Rotating before bounding: six Pauli strings on three qubits

Each site has a spin ½ with Pauli matrices X, Y, Z, and a string is a product of these. Enclose the lowest eigenvalue E₀ of
  (a) H = −2Z₁ − 2Z₃ + 2X₁Z₂ + 2Y₁Y₂ − X₁Z₃ − 2Z₁Z₂Z₃
  (b) H = 2Z₁ + Z₃ + 2X₁Z₂ + Y₁Y₂ + 2X₁Z₃ − 2Z₁Z₂Z₃
  (c) H = −2Z₁ + 3Z₃ + 4X₁Z₂ + 2Y₁Y₂ + X₁Z₃ + 3Z₁Z₂Z₃
  (d) H = Z₁ − Z₃ − X₁Z₂ − Y₁Y₂ − X₁Z₃ − Z₁Z₂Z₃

Bounds, including intermediate ones, are rounded outwards (lower ones down, upper ones up). Percentages come from the rounded numbers as printed.

(a) A sum Σ aP of mutually anticommuting strings squares to Σ a², so it is at least −√(Σ a²). Splitting the terms into such groups,
  −2Z₁ + 2Y₁Y₂ − X₁Z₃ ≥ −√(4 + 4 + 1) = −3
  2X₁Z₂ − 2Z₁Z₂Z₃ ≥ −√(4 + 4) = −2√2
  −2Z₃ ≥ −2
and E₀ ≥ −5 − 2√2 ≥ −7.8285.

A unitary U = exp(iθG/2) keeps the spectrum but changes this bound, so G and θ can be chosen to improve it. A string P that anticommutes with G becomes U†PU = cP + i·sPG, where c = cos θ and s = sin θ. G = Y₁Z₂ with c = 0.6, s = −0.8 sends
  −2Z₁ → −1.2Z₁ + 1.6X₁Z₂, 2X₁Z₂ → 1.2X₁Z₂ + 1.6Z₁, 2Y₁Y₂ → 1.2Y₁Y₂ + 1.6X₂, −X₁Z₃ → −0.6X₁Z₃ − 0.8Z₁Z₂Z₃, −2Z₁Z₂Z₃ → −1.2Z₁Z₂Z₃ + 1.6X₁Z₃
and gives H′ = 0.4Z₁ + 2.8X₁Z₂ − 2Z₃ + 1.2Y₁Y₂ + 1.6X₂ + X₁Z₃ − 2Z₁Z₂Z₃.

Grouping again,
  0.4Z₁ + 1.2Y₁Y₂ + X₁Z₃ ≥ −1.613
  1.6X₂ + 2.8X₁Z₂ − 2Z₁Z₂Z₃ ≥ −3.795
  −2Z₃ ≥ −2
so E₀ ≥ −7.408.

For an upper bound, use the original H and take the state (unnormalized, with Z = 1 on ↑):
  5|↑↑↑⟩ + 2|↑↓↑⟩ − |↓↑↑⟩ + 3|↓↓↑⟩ on sites 1, 2 and 3, with ⟨Z₁⟩ = 19/39, ⟨Z₃⟩ = 1, ⟨X₁Z₂⟩ = −22/39, ⟨X₁Z₃⟩ = 2/39, ⟨Y₁Y₂⟩ = −34/39, ⟨Z₁Z₂Z₃⟩ = 29/39
This gives ⟨H⟩ = −2·(19/39) − 2 + 2·(−22/39) + 2·(−34/39) − 2/39 − 2·(29/39) = −96/13 ≤ −7.3846.

Hence −7.408 ≤ E₀ ≤ −7.3846, a gap of 0.32% of the trial energy's depth below the spectrum's mean (at 0). Numerically (uncertified) E₀ ≈ −7.3852, so the lower bound has 97% of the slack.

(b) Grouping the terms,
  2Z₁ + Y₁Y₂ + 2X₁Z₃ ≥ −√(4 + 1 + 4) = −3
  2X₁Z₂ − 2Z₁Z₂Z₃ ≥ −√(4 + 4) = −2√2
  Z₃ ≥ −1
and E₀ ≥ −4 − 2√2 ≥ −6.8285.

G = Y₁Z₂ with c = 0.6, s = 0.8 sends
  2Z₁ → 1.2Z₁ + 1.6X₁Z₂, 2X₁Z₂ → 1.2X₁Z₂ − 1.6Z₁, Y₁Y₂ → 0.6Y₁Y₂ − 0.8X₂, 2X₁Z₃ → 1.2X₁Z₃ − 1.6Z₁Z₂Z₃, −2Z₁Z₂Z₃ → −1.2Z₁Z₂Z₃ − 1.6X₁Z₃
and gives H′ = −0.4Z₁ + 2.8X₁Z₂ + Z₃ + 0.6Y₁Y₂ − 0.8X₂ − 0.4X₁Z₃ − 2.8Z₁Z₂Z₃.

Grouping again,
  −0.4Z₁ + 0.6Y₁Y₂ − 0.4X₁Z₃ ≥ −0.825
  −0.8X₂ + 2.8X₁Z₂ − 2.8Z₁Z₂Z₃ ≥ −4.04
  Z₃ ≥ −1
so E₀ ≥ −5.865.

For an upper bound, use the original H and take the state:
  5|↑↓↓⟩ − 6|↓↑↓⟩ + 4|↓↓↓⟩ on sites 1, 2 and 3, with ⟨Z₁⟩ = −27/77, ⟨Z₃⟩ = −1, ⟨X₁Z₂⟩ = ⟨X₁Z₃⟩ = −40/77, ⟨Y₁Y₂⟩ = −60/77, ⟨Z₁Z₂Z₃⟩ = 45/77
This gives ⟨H⟩ = 2·(−27/77) − 1 + 2·(−40/77) − 60/77 + 2·(−40/77) − 2·(45/77) = −63/11 ≤ −5.7272.

Hence −5.865 ≤ E₀ ≤ −5.7272, a gap of 2.4% of the trial energy's depth below the spectrum's mean (at 0). Numerically E₀ ≈ −5.7599, so the lower bound has 76% of the slack.

(c) Grouping the terms,
  −2Z₁ + 2Y₁Y₂ + X₁Z₃ ≥ −√(4 + 4 + 1) = −3
  4X₁Z₂ + 3Z₁Z₂Z₃ ≥ −√(16 + 9) = −5
  3Z₃ ≥ −3
and E₀ ≥ −11.

G = Y₁Z₃ with c = 0.6, s = −0.8 sends
  −2Z₁ → −1.2Z₁ + 1.6X₁Z₃, 4X₁Z₂ → 2.4X₁Z₂ + 3.2Z₁Z₂Z₃, X₁Z₃ → 0.6X₁Z₃ + 0.8Z₁, 3Z₁Z₂Z₃ → 1.8Z₁Z₂Z₃ − 2.4X₁Z₂
and gives H′ = −0.4Z₁ + 2.2X₁Z₃ + 3Z₃ + 5Z₁Z₂Z₃ + 2Y₁Y₂.

Grouping again,
  −0.4Z₁ + 2Y₁Y₂ ≥ −2.04
  3Z₃ ≥ −3
  2.2X₁Z₃ + 5Z₁Z₂Z₃ ≥ −5.463
so E₀ ≥ −10.503.

For an upper bound, use the original H and take the state:
  6|↑↑↓⟩ + 3|↑↓↓⟩ − 2|↓↑↓⟩ + 4|↓↓↓⟩ on sites 1, 2 and 3, with ⟨Z₁⟩ = 5/13, ⟨Z₃⟩ = −1, ⟨X₁Z₂⟩ = −48/65, ⟨X₁Z₃⟩ = 0, ⟨Y₁Y₂⟩ = −12/13, ⟨Z₁Z₂Z₃⟩ = −3/5
This gives ⟨H⟩ = −2·(5/13) + 3·(−1) + 4·(−48/65) + 2·(−12/13) + 3·(−3/5) = −674/65 ≤ −10.3692.

Hence −10.503 ≤ E₀ ≤ −10.3692, a gap of 1.3% of the trial energy's depth below the spectrum's mean (at 0). Numerically E₀ ≈ −10.3754, so the lower bound has 95% of the slack.

(d) Grouping the terms,
  Z₁ − Y₁Y₂ − X₁Z₃ ≥ −√(1 + 1 + 1) = −√3
  −X₁Z₂ − Z₁Z₂Z₃ ≥ −√(1 + 1) = −√2
  −Z₃ ≥ −1
and E₀ ≥ −1 − √2 − √3 ≥ −4.1463.

G = Y₁Z₂ with c = 0.6, s = −0.8 sends
  Z₁ → 0.6Z₁ − 0.8X₁Z₂, −X₁Z₂ → −0.6X₁Z₂ − 0.8Z₁, −Y₁Y₂ → −0.6Y₁Y₂ − 0.8X₂, −X₁Z₃ → −0.6X₁Z₃ − 0.8Z₁Z₂Z₃, −Z₁Z₂Z₃ → −0.6Z₁Z₂Z₃ + 0.8X₁Z₃
and gives H′ = −0.2Z₁ − 1.4X₁Z₂ − Z₃ − 0.6Y₁Y₂ − 0.8X₂ + 0.2X₁Z₃ − 1.4Z₁Z₂Z₃.

Grouping again,
  −0.2Z₁ − 0.6Y₁Y₂ + 0.2X₁Z₃ ≥ −0.664
  −0.8X₂ − 1.4X₁Z₂ − 1.4Z₁Z₂Z₃ ≥ −2.136
  −Z₃ ≥ −1
so E₀ ≥ −3.8.

For an upper bound, use the original H and take the state:
  5|↑↑↑⟩ + |↑↓↑⟩ + 4|↓↑↑⟩ − 6|↓↓↑⟩ on sites 1, 2 and 3, with ⟨Z₁⟩ = −1/3, ⟨Z₃⟩ = 1, ⟨X₁Z₂⟩ = 2/3, ⟨X₁Z₃⟩ = 14/39, ⟨Y₁Y₂⟩ = 34/39, ⟨Z₁Z₂Z₃⟩ = 22/39
This gives ⟨H⟩ = −1/3 − 1 − 2/3 − 34/39 − 14/39 − 22/39 = −148/39 ≤ −3.7948.

Hence −3.8 ≤ E₀ ≤ −3.7948, a gap of 0.14% of the trial energy's depth below the spectrum's mean (at 0). Numerically E₀ ≈ −3.79793, so the upper bound has 60% of the slack.